Order of two Bloch levels at k = (1/2, 1/2, 0) in a base-centred orthorhombic lattice with space group Cmm2

A particle in the infinite continuum has H = −∇² + V, with

V = 0.8 C₁ + 1.5 C₂ + 2 C₃
C₁ = cos z
C₂ = cos x cos y
C₃ = cos x cos y sin z

The coordinates are the phases bᵢ·r of the conventional cell's reciprocal basis, so ∇² = ∂x² + 1.5∂y² + 2∂z², with energies in units of ħ²b₁²/2m. Reciprocal vectors G = (h, j, l) have integer entries with h + j even, and |G|² = h² + 1.5j² + 2l².

At Bloch vector k = (1/2, 1/2, 0), sector A is even under (x, y, z) → (−x, −y, z). Sector B is odd under (−x, −y, z). Bound their lowest levels, E_A and E_B, and Δ = E_B − E_A.

Bounds are rounded outwards (lower ones down, upper ones up). Percentages, and bounds on Δ for this V, come from the printed numbers.

Term by term V ≥ −(0.8×1 + 1.5×1 + 2×1) = −4.3, and subdividing the cell proves V ≥ v = −3.66.

Sector A has symmetrized waves of kinetic energy 0.625, 2.625, 2.625, …, of which 17 are needed.

function | kinetic energy t | mean square
f₁ = cos(x/2 + y/2) | 0.625 | 1/2
f₂ = cos(3x/2 − y/2) | 2.625 | 1/2
f₃ = cos(x/2 + y/2) cos z | 2.625 | 1/4
f₄ = cos(x/2 + y/2) sin z | 2.625 | 1/4
f₅ = cos(x/2 − 3y/2) | 3.625 | 1/2
f₆ = cos(3x/2 − y/2) cos z | 4.625 | 1/4
f₇ = cos(3x/2 − y/2) sin z | 4.625 | 1/4
f₈ = cos(3x/2 + 3y/2) | 5.625 | 1/2
f₉ = cos(x/2 − 3y/2) cos z | 5.625 | 1/4
f₁₀ = cos(x/2 − 3y/2) sin z | 5.625 | 1/4
f₁₁ = cos(3x/2 + 3y/2) cos z | 7.625 | 1/4
f₁₂ = cos(3x/2 + 3y/2) sin z | 7.625 | 1/4
f₁₃ = cos(x/2 + y/2) cos 2z | 8.625 | 1/4
f₁₄ = cos(x/2 + y/2) sin 2z | 8.625 | 1/4
f₁₅ = cos(3x/2 − y/2) sin 2z | 10.625 | 1/4
f₁₆ = cos(x/2 − 3y/2) sin 2z | 11.625 | 1/4
f₁₇ = cos(3x/2 + 3y/2) sin 2z | 13.625 | 1/4

C₁f₁ = f₃
C₂f₁ = (1/4) f₁ + (1/4) f₂ + (1/4) f₅ + (1/4) f₈
C₃f₁ = (1/4) f₄ + (1/4) f₇ + (1/4) f₁₀ + (1/4) f₁₂
Vf₁ = 0.375 f₁ + 0.375 f₂ + 0.8 f₃ + 0.5 f₄ + 0.375 f₅ + 0.5 f₇ + 0.375 f₈ + 0.5 f₁₀ + 0.5 f₁₂
C₁f₃ = (1/2) f₁ + (1/2) f₁₃
C₂f₃ = (1/4) f₃ + (1/4) f₆ + (1/4) f₉ + (1/4) f₁₁
C₃f₃ = (1/8) f₁₄ + (1/8) f₁₅ + (1/8) f₁₆ + (1/8) f₁₇
Vf₃ = 0.4 f₁ + 0.375 f₃ + 0.375 f₆ + 0.375 f₉ + 0.375 f₁₁ + 0.4 f₁₃ + 0.25 f₁₄ + 0.25 f₁₅ + 0.25 f₁₆ + 0.25 f₁₇

So f₁ has energy θ = 0.625 + 0.375 = 1, and squared couplings (after normalization) w₂ = 0.375² = 0.140625, w₃ = 0.8²/2 = 0.32, w₄ = 0.5²/2 = 0.125, w₅ = 0.375² = 0.140625, w₇ = 0.5²/2 = 0.125, w₈ = 0.375² = 0.140625, w₁₀ = 0.5²/2 = 0.125 and w₁₂ = 0.5²/2 = 0.125. Orthogonal to f₁ and f₃, H ≥ t + v ≥ 2.625 − 3.66 = −1.035. So E = −1.19 is a lower bound if the Schur complement of H − E on f₁ and f₃ is nonnegative. Each other function lowers that by at most the product of its couplings over t + v − E, which leaves 1/2 × [[a, b], [b, c]], with
a = 2.19 − 0.265625/0.155 − 0.140625/1.155 − 0.125/2.155 − 0.265625/3.155 − 0.125/5.155 ≥ 0.188
c = 2.095 − 0.0703125/2.155 − 0.0703125/3.155 − 0.0703125/5.155 − 0.11125/6.155 − 0.03125/8.155 − 0.03125/9.155 − 0.03125/11.155 ≥ 1.998
b = 0.4
As a > 0 and ac ≥ b², E_A ≥ −1.19. From above, f₁ + u f₃ has energy (1 + 0.8 u + 1.5 u²)/(1 + 0.5 u²), and u = −0.37 gives E_A ≤ 0.86.

Sector B starts at t = 0.625, 2.625, 2.625, …, of which 17 are needed.

function | t | mean square
g₁ = sin(x/2 + y/2) | 0.625 | 1/2
g₂ = sin(3x/2 − y/2) | 2.625 | 1/2
g₃ = sin(x/2 + y/2) sin z | 2.625 | 1/4
g₄ = sin(x/2 + y/2) cos z | 2.625 | 1/4
g₅ = sin(x/2 − 3y/2) | 3.625 | 1/2
g₆ = sin(3x/2 − y/2) sin z | 4.625 | 1/4
g₇ = sin(3x/2 − y/2) cos z | 4.625 | 1/4
g₈ = sin(3x/2 + 3y/2) | 5.625 | 1/2
g₉ = sin(x/2 − 3y/2) sin z | 5.625 | 1/4
g₁₀ = sin(x/2 − 3y/2) cos z | 5.625 | 1/4
g₁₁ = sin(3x/2 + 3y/2) sin z | 7.625 | 1/4
g₁₂ = sin(3x/2 + 3y/2) cos z | 7.625 | 1/4
g₁₃ = sin(x/2 + y/2) sin 2z | 8.625 | 1/4
g₁₄ = sin(x/2 + y/2) cos 2z | 8.625 | 1/4
g₁₅ = sin(3x/2 − y/2) sin 2z | 10.625 | 1/4
g₁₆ = sin(x/2 − 3y/2) sin 2z | 11.625 | 1/4
g₁₇ = sin(3x/2 + 3y/2) sin 2z | 13.625 | 1/4

C₁g₁ = g₄
C₂g₁ = −(1/4) g₁ + (1/4) g₂ − (1/4) g₅ + (1/4) g₈
C₃g₁ = −(1/4) g₃ + (1/4) g₆ − (1/4) g₉ + (1/4) g₁₁
Vg₁ = −0.375 g₁ + 0.375 g₂ − 0.5 g₃ + 0.8 g₄ − 0.375 g₅ + 0.5 g₆ + 0.375 g₈ − 0.5 g₉ + 0.5 g₁₁
C₁g₄ = (1/2) g₁ + (1/2) g₁₄
C₂g₄ = −(1/4) g₄ + (1/4) g₇ − (1/4) g₁₀ + (1/4) g₁₂
C₃g₄ = −(1/8) g₁₃ + (1/8) g₁₅ − (1/8) g₁₆ + (1/8) g₁₇
Vg₄ = 0.4 g₁ − 0.375 g₄ + 0.375 g₇ − 0.375 g₁₀ + 0.375 g₁₂ − 0.25 g₁₃ + 0.4 g₁₄ + 0.25 g₁₅ − 0.25 g₁₆ + 0.25 g₁₇

Here θ = 0.625 − 0.375 = 0.25, and w₂ = 0.375² = 0.140625, w₃ = 0.5²/2 = 0.125, w₄ = 0.8²/2 = 0.32, w₅ = 0.375² = 0.140625, w₆ = 0.5²/2 = 0.125, w₈ = 0.375² = 0.140625, w₉ = 0.5²/2 = 0.125 and w₁₁ = 0.5²/2 = 0.125. Keeping g₁ and g₄, with E = −1.27 below 2.625 − 3.66:
a = 1.52 − 0.265625/0.235 − 0.140625/1.235 − 0.125/2.235 − 0.265625/3.235 − 0.125/5.235 ≥ 0.113
c = 1.76 − 0.0703125/2.235 − 0.0703125/3.235 − 0.0703125/5.235 − 0.11125/6.235 − 0.03125/8.235 − 0.03125/9.235 − 0.03125/11.235 ≥ 1.665
b = 0.4
As a > 0 and ac ≥ b², E_B ≥ −1.27. From above, g₁ + u g₄ has energy (0.25 + 0.8 u + 1.125 u²)/(1 + 0.5 u²), and u = −0.37 gives E_B ≤ 0.11.

So far −2.13 ≤ Δ ≤ 1.3, which leaves the order open. Now let P project on a sector's n functions of least kinetic energy, listed above or not. Ritz's upper bound ignores the rest. Schur's lower bound keeps the couplings to them, but lowers V to −3.66 among them. Aronszajn's lowers W = V + 3.66 ≥ 0 to WP(PWP)⁻¹PW, and also bounds the second level, which Temple's inequality needs.

sector | n | Ritz (upper) | Schur | Aronszajn | Temple | (upper − best lower)/splitting | time
A | 1 | 1.00 | −1.33 | −1.17 | no bound | 244% | 5 ms
A | 4 | 0.75 | −0.25 | −0.14 | no bound | 100% | 4 ms
A | 10 | 0.664 | 0.612 | 0.615 | 0.524 | 5.5% | 4 ms
A | 28 | 0.6381 | 0.6364 | 0.6364 | 0.6269 | 0.19% | 7 ms
A | 63 | 0.636843 | 0.636817 | 0.636817 | 0.636516 | 0.0029% | 13 ms
A | 153 | 0.63682088 | 0.63682086 | 0.63682086 | 0.63682057 | 2.3×10⁻⁶% | 44 ms
B | 1 | 0.25 | −1.45 | −1.27 | no bound | 171% | 5 ms
B | 4 | −0.01 | −0.74 | −0.59 | −3.91 | 65% | 5 ms
B | 10 | −0.207 | −0.278 | −0.272 | −0.379 | 7.3% | 7 ms
B | 28 | −0.2492 | −0.2523 | −0.2522 | −0.2657 | 0.34% | 8 ms
B | 63 | −0.251571 | −0.251615 | −0.251614 | −0.252013 | 0.0048% | 15 ms
B | 153 | −0.25160930 | −0.25160934 | −0.25160934 | −0.25160996 | 4.5×10⁻⁶% | 50 ms

Hence −0.88843022 ≤ Δ ≤ −0.88843016, and B is lower. Among all the levels at this k (uncertified), E_A is band 2 and E_B is band 1.

First-order perturbation theory gives Δ = −0.75. Second order gives 1 − 0.585625/2 − 0.140625/3 − 0.125/4 − 0.265625/5 − 0.125/7 ≈ 0.558 for A, which is provably too low, by about 8.9% of |Δ|. For B it gives 0.25 − 0.585625/2 − 0.140625/3 − 0.125/4 − 0.265625/5 − 0.125/7 ≈ −0.192, which is provably too high, by about 6.7% of |Δ|.

With λV in place of V, second order predicts Δ ≈ −0.75 λ.

λ | predicted | certified Δ
−1 | 0.750 | [0.888, 0.889]
0.25 | −0.188 | [−0.191, −0.190]
0.5 | −0.375 | [−0.396, −0.395]
1 | −0.750 | [−0.889, −0.888]
2 | −1.50 | [−2.11, −2.10]
4 | −3.00 | [−4.06, −4.05]